A Schur complement for atoms coupled to cavities on an open chain of six sites

The bonds ⟨ij⟩ are 1–2, 2–3, 3–4, 4–5, 5–6. N bosonic excitations hop by −Σ t(bᵢ†bⱼ + bⱼ†bᵢ). On sites 1 and 6 a two-level atom holds at most one, at energy δ, and elsewhere a cavity holds any number, at energy 0. Enclose the lowest eigenvalue E₀ for
  (a) N = 2; t = 1; δ = −2
  (b) N = 2; t = 1; δ = −6
  (c) N = 2; t = 1; δ = −8

Bounds, including intermediate ones, are rounded outwards (lower ones down, upper ones up). Percentages come from the rounded numbers as printed.

(a) Use the symmetric wavefunction ψ of the N positions, labelled by the sites' occupations. A hop from a site with n bosons then carries a factor n. No off-diagonal element is positive, so by Perron–Frobenius some ground state is nonnegative and has every symmetry. Up to the site permutation (1 6)(2 5)(3 4), the amplitudes (with their weights) are ψ₁ on 110000 (4), ψ₂ on 101000 (4), ψ₃ on 100100 (4), ψ₄ on 100010 (4), ψ₅ on 100001 (2), ψ₆ on 020000 (2), ψ₇ on 011000 (4), ψ₈ on 010100 (4), ψ₉ on 010010 (2), ψ₁₀ on 002000 (2), ψ₁₁ on 001100 (2). The weight w counts the configurations that share an amplitude, times N!/Π nᵢ!. H is symmetric for the squared norm Σ wψ², and ⟨H⟩ = Σ wψ(Hψ)/Σ wψ². On the amplitudes, H acts as
  (Hψ)₁ = −2ψ₁ − ψ₂ − ψ₆
  (Hψ)₂ = −ψ₁ − 2ψ₂ − ψ₃ − ψ₇
  (Hψ)₃ = −ψ₂ − 2ψ₃ − ψ₄ − ψ₈
  (Hψ)₄ = −ψ₃ − 2ψ₄ − ψ₅ − ψ₉
  (Hψ)₅ = −2ψ₄ − 4ψ₅
  (Hψ)₆ = −2ψ₁ − 2ψ₇
  (Hψ)₇ = −ψ₂ − ψ₆ − ψ₈ − ψ₁₀
  (Hψ)₈ = −ψ₃ − ψ₇ − ψ₉ − ψ₁₁
  (Hψ)₉ = −2ψ₄ − 2ψ₈
  (Hψ)₁₀ = −2ψ₇ − 2ψ₁₁
  (Hψ)₁₁ = −2ψ₈ − 2ψ₁₀

Single out ψ₅, which has the lowest diagonal entry. Call its index a, and write Hₐₖ for the coefficient of ψₖ in (Hψ)ₐ. The block Q of the other amplitudes has no positive off-diagonal element. So for any positive vector u, it exceeds the diagonal matrix of the ratios dₖ = (Qu)ₖ/uₖ by a sum of squares. Eliminating those amplitudes then proves H ≥ E, if E is below every dₖ and Σₖ HₐₖHₖₐ/(dₖ − E) ≤ Hₐₐ − E. With u = (1, …, 1) the ratios are −4, −5, −5, −4, −4, −4, −4, −4, −4, −4, and E = −5.42 passes:
  2/(−4 + 5.42) ≤ 1.4085 ≤ −4 + 5.42 = 1.42.

With u = (2, 3, 4, 6, 2, 2, 3, 4, 2, 2) the ratios are −9/2, −14/3, −5, −10/3, −4, −5, −4, −9/2, −4, −5, and E = −5.12 passes:
  2/(−10/3 + 5.12) ≤ 1.1195 ≤ −4 + 5.12 = 1.12.

For an upper bound, ψ = (1, 2, 4, 8, 16, 1, 1, 2, 4, 1, 1) has Hψ = (−5, −10, −20, −40, −80, −4, −6, −10, −20, −4, −6) and ⟨H⟩ = (−20 − 80 − 320 − 1280 − 2560 − 8 − 24 − 80 − 160 − 8 − 12)/(4 + 16 + 64 + 256 + 512 + 2 + 4 + 16 + 32 + 2 + 2) = −2276/455 ≤ −5.0021. Second-order perturbation theory, Hₐₐ − Σₖ HₐₖHₖₐ/(Hₖₖ − Hₐₐ), gives −4 − 1 = −5, provably too high.

Hence −5.12 ≤ E₀ ≤ −5.0021, a gap of 12% of the trial energy's depth below the best unsymmetrized configuration (at −4). Numerically (uncertified) E₀ ≈ −5.0039, so the lower bound has 98% of the slack.

(b) Now
  (Hψ)₁ = −6ψ₁ − ψ₂ − ψ₆
  (Hψ)₂ = −ψ₁ − 6ψ₂ − ψ₃ − ψ₇
  (Hψ)₃ = −ψ₂ − 6ψ₃ − ψ₄ − ψ₈
  (Hψ)₄ = −ψ₃ − 6ψ₄ − ψ₅ − ψ₉
  (Hψ)₅ = −2ψ₄ − 12ψ₅
  (Hψ)₆ = −2ψ₁ − 2ψ₇
  (Hψ)₇ = −ψ₂ − ψ₆ − ψ₈ − ψ₁₀
  (Hψ)₈ = −ψ₃ − ψ₇ − ψ₉ − ψ₁₁
  (Hψ)₉ = −2ψ₄ − 2ψ₈
  (Hψ)₁₀ = −2ψ₇ − 2ψ₁₁
  (Hψ)₁₁ = −2ψ₈ − 2ψ₁₀

Single out ψ₅. With u = (1, …, 1) the ratios are −8, −9, −9, −8, −4, −4, −4, −4, −4, −4, and E = −12.45 passes:
  2/(−8 + 12.45) ≤ 0.4495 ≤ −12 + 12.45 = 0.45.

With u = (1, 1, 1, 2, 1, 1, 1, 1, 1, 1) the ratios are −8, −9, −10, −7, −4, −4, −4, −6, −4, −4, and E = −12.38 passes:
  2/(−7 + 12.38) ≤ 0.3718 ≤ −12 + 12.38 = 0.38.

For an upper bound, ψ = (0, 0, 1, 5, 30, 0, 0, 0, 1, 0, 0) has Hψ = (0, −1, −11, −62, −370, 0, 0, −2, −10, 0, 0) and ⟨H⟩ = (−44 − 1240 − 22200 − 20)/(4 + 100 + 1800 + 2) ≤ −12.3315. Second-order perturbation theory gives −12 − 1/3 ≈ −12.333, within the bounds.

Hence −12.38 ≤ E₀ ≤ −12.3315, a gap of 15% of the trial energy's depth below the best unsymmetrized configuration (at −12). Numerically E₀ ≈ −12.3333, so the lower bound has 96% of the slack.

(c) Now
  (Hψ)₁ = −8ψ₁ − ψ₂ − ψ₆
  (Hψ)₂ = −ψ₁ − 8ψ₂ − ψ₃ − ψ₇
  (Hψ)₃ = −ψ₂ − 8ψ₃ − ψ₄ − ψ₈
  (Hψ)₄ = −ψ₃ − 8ψ₄ − ψ₅ − ψ₉
  (Hψ)₅ = −2ψ₄ − 16ψ₅
  (Hψ)₆ = −2ψ₁ − 2ψ₇
  (Hψ)₇ = −ψ₂ − ψ₆ − ψ₈ − ψ₁₀
  (Hψ)₈ = −ψ₃ − ψ₇ − ψ₉ − ψ₁₁
  (Hψ)₉ = −2ψ₄ − 2ψ₈
  (Hψ)₁₀ = −2ψ₇ − 2ψ₁₁
  (Hψ)₁₁ = −2ψ₈ − 2ψ₁₀

Single out ψ₅. With u = (1, …, 1) the ratios are −10, −11, −11, −10, −4, −4, −4, −4, −4, −4, and E = −16.32 passes:
  2/(−10 + 16.32) ≤ 0.3165 ≤ −16 + 16.32 = 0.32.

With u = (1, 1, 1, 5, 1, 1, 1, 1, 1, 1) the ratios are −10, −11, −15, −42/5, −4, −4, −4, −12, −4, −4, and E = −16.26 passes:
  2/(−42/5 + 16.26) ≤ 0.2545 ≤ −16 + 16.26 = 0.26.

For an upper bound, ψ = (0, 0, 0, 1, 8, 0, 0, 0, 0, 0, 0) has Hψ = (0, 0, −1, −16, −130, 0, 0, 0, −2, 0, 0) and ⟨H⟩ = (−64 − 2080)/(4 + 128) = −536/33 ≤ −16.2424. Second-order perturbation theory gives −16 − 1/4 = −16.25, within the bounds.

Hence −16.26 ≤ E₀ ≤ −16.2424, a gap of 7.3% of the trial energy's depth below the best unsymmetrized configuration (at −16). Numerically E₀ ≈ −16.2500, so the lower bound has 57% of the slack.